Second-order bounds on the dipole moment μ_y of the methylperoxy radical

The methylperoxy radical, CH₃O₂, has the SMILES CO[O], whose order numbers its heavy atoms. The conformer taken has these (x, y, z) in Å and their images under x → −x: C1 (0, 0.01, 0.44), O2 (0, 0.64, −0.87), O3 (0, −0.28, −1.82), H on C1 (0.90, −0.60, 0.55), H on C1 (0, 0.84, 1.16). Ĥ is the Coulomb Hamiltonian of 15 electrons (10 more are frozen) in 10 orbitals: 6a′² 7a′² 8a′² 1a″² 9a′² 2a″² 10a′² 3a″¹ of Hartree–Fock (ROHF) in cc-pVDZ, and the lowest 2 of the 5 virtual combinations closest to the STO-3G space. Its rounded integrals define a finite-basis problem, not the continuum one. Energies are in Eh, with totals counted from E(ROHF) = −189.211 Eh. The spin-averaged Fock levels are 6a′ −0.930 (38% on C1), 7a′ −0.688 (37% on O2), 8a′ −0.677 (38% on O3), 1a″ −0.672 (47% on O2), 9a′ −0.558 (36% on H), 2a″ −0.531 (39% on O2), 10a′ −0.476 (61% on O3), 3a″ −0.199 (88% on O3), 11a′ 0.438 (37% on O2) and 12a′ 0.509 (41% on C1). Percentages are uncertified weights of orbitals on atoms (all H together) and, below, of vectors in excitations i → a of the ROHF determinant (only the largest are listed).

ψ is the lowest of 1634 ²A″ states (in Cs), and A is the dipole moment μ_y, Σqy over all charges q, about the centre of nuclear charge (in D). Operators are projected on these states. Enclose ⟨A⟩ in ψ with a width quadratic in the error of the trial states φ: configuration interaction truncated by excitation rank. A sharp floor under the second level may be used. Bounds are rounded outwards. Widths are taken from the printed bounds; other table entries, intermediate steps and diagnostics use unrounded values.

As exceptions, shares of the width and ratios quoted in the text come from the printed numbers. The bound s on the sine of φ's angle to ψ is rounded up.

The one-electron matrix of A has the rounded eigenvalues −3.26, −2.98, −2.53, −1.52, 0.38, 1.72, 1.8, 1.93, 2, 2.96, and the frozen electrons add −1.85. Filling the unrounded ones from either end with 8 up spins and 7 down spins gives A₋ = −12.8 ≤ A ≤ A₊ = 14.2. The second ²A″ level (64% 2a″ → 3a″), rounded down, is β = 0.197. A verified Cholesky factorization of Ĥ − β plus a rank-one term proves that only ψ lies below it (this step needs the whole matrix, and is not timed below). Let E and a be the means in φ, r = (Ĥ − E)φ, σ = ‖r‖ and f = (A − a)φ. By Temple and Eckart, the sine of φ's angle to ψ is at most s = σ/√(σ² + (β − E)²).

For x ⊥ φ, subtracting [Ĥ, |x⟩⟨φ| − |φ⟩⟨x|] from A leaves ⟨A⟩ unchanged since ψ is an eigenstate (the hypervirial theorem). In φ, the mean becomes a′ = a − 2⟨r, x⟩ and the spread ρ = ‖f − Kx‖, where K is Ĥ − E projected off φ. Splitting ψ along and across φ then puts ⟨A⟩ between a′ ∓ 2sρ + s²(A∓ − a′ ∓ 2σ‖x‖), and solving Kx ≈ f removes the term linear in s.

CISDTQ has E = −0.0510 and σ = 0.006547, so s = 0.006547/√(0.006547² + 0.2480²) ≈ 0.0264. It has a = −0.4421, ‖f‖ = 3.252 and ⟨r, f⟩ = 0.000251. On f, K has mean 0.88044 and root mean square 0.90369, so the best multiple is x = (0.88044/0.90369²) f = 1.08 f, with ρ = 3.252×√(1 − (0.88044/0.90369)²) ≈ 0.733. With x minimizing ρ among m vectors f, Kf, …:
m | ms | ρ | ‖x‖ | a′ | 2sρ | lower | upper
0 | – | 3.25 | 0 | −0.4421 | 0.172 | −0.63 | −0.26
1 | 8 | 0.733 | 3.51 | −0.4426 | 0.0387 | −0.490 | −0.393
2 | 14 | 0.478 | 3.79 | −0.4424 | 0.0253 | −0.477 | −0.406
4 | 22 | 0.231 | 4.25 | −0.4425 | 0.0122 | −0.464 | −0.420
8 | 31 | 0.0321 | 4.58 | −0.4425 | 0.00169 | −0.453 | −0.430
16 | 46 | 0.000559 | 4.59 | −0.4425 | 2.95×10⁻⁵ | −0.452 | −0.432
32 | 75 | 1.27×10⁻⁷ | 4.59 | −0.4425 | 6.72×10⁻⁹ | −0.452 | −0.432

At m = 16 the bounds are −0.4425 − 2.95×10⁻⁵ − 0.000696×(12.36 + 0.060) and −0.4425 + 2.95×10⁻⁵ + 0.000696×(14.64 + 0.060). The two terms in ρ are then 0.29% of the width, against 93% at m = 0. The last x is 29% 1a″ → 3a″, 22% 2a″ → 3a″ and 13% 9a′ → 12a′, and its largest contributions to a′ − a are −6.9×10⁻⁵ (7a′² 8a′² 1a″ → 3a″ 11a′² 12a′²), −6.4×10⁻⁵ (7a′ 8a′² 1a″ 10a′ → 3a″ 11a′² 12a′²) and −5.4×10⁻⁵ (7a′ 8a′² 2a″ 10a′ → 3a″ 11a′² 12a′²).

Diagonalization gives −0.443, from which these errors are counted. Each row uses the first m within 15% of its best width, and the last column divides its width by 0.215, the distance from ROHF's −0.658 to the uncertified true −0.443 (A₋ or A₊ marks a bound no better than that):
φ | dimension | σ | s | error of a | of the last a′ | width at m = 0 | m used | lower | upper | relative width
ROHF | 1 | 0.272 | 0.810 | −0.22 | 0.050 | 27 | 1 | A₋ | 13 | 120
CIS | 23 | 0.272 | 0.810 | −0.21 | 0.050 | 27 | 1 | A₋ | 13 | 120
CISD | 198 | 0.0597 | 0.236 | 0.0085 | −0.0014 | 4.7 | 8 | −1.2 | 0.5 | 7.9
CISDT | 736 | 0.0466 | 0.186 | −0.0088 | −0.00040 | 3.4 | 8 | −0.90 | 0.10 | 4.7
CISDTQ | 1394 | 0.00655 | 0.0264 | 0.00042 | −1.7×10⁻⁵ | 0.37 | 16 | −0.452 | −0.432 | 0.093

From CIS to CISDTQ, s falls 31-fold, the plain width 73-fold and the corrected one 1300-fold. The ROHF value, −0.6578, is first excluded by CISDTQ, and that proves that correlation in this space raises ⟨A⟩ by 0.205 to 0.226 D. ⟨A⟩ is negative, as CISDTQ is the first to prove. Of the uncertified shift, 0.215, changes of occupation (chiefly 8a′ −0.027, 2a″ −0.019, 3a″ +0.031, 11a′ +0.033 and 12a′ +0.024) supply 0.015. The other 0.200 is off-diagonal, A_pq times the density matrix, with its largest terms from 1a″–3a″ (2×1.16×0.0685 ≈ 0.16), 2a″–3a″ (2×0.802×0.0905 ≈ 0.15) and 8a′–12a′ (2×1.17×(−0.0286) ≈ −0.067).

Changing C1–O2 from 1.45 Å (moving its two sides rigidly), with new orbitals, CISDTQ gives:
C1–O2 | ROHF | range | s | m | ρ | a′ | lower | upper
1.30 Å | −0.4 | [−13.2, 15.5] | 0.017 | 16 | 0.00043 | −0.2060 | −0.2097 | −0.2016
1.70 Å | −0.99 | [−14.3, 13] | 0.052 | 8 | 0.047 | −0.641 | −0.684 | −0.599
2.00 Å | −1.33 | [−16.2, 12.9] | 0.19 | 8 | 0.082 | −0.7 | −1.3 | −0.1
2.30 Å | −1.64 | [−18.1, 13.2] | 0.48 | 4 | 0.27 | −0.6 | −4.9 | 2.9

So ⟨A⟩ falls at each step up to 1.70 Å.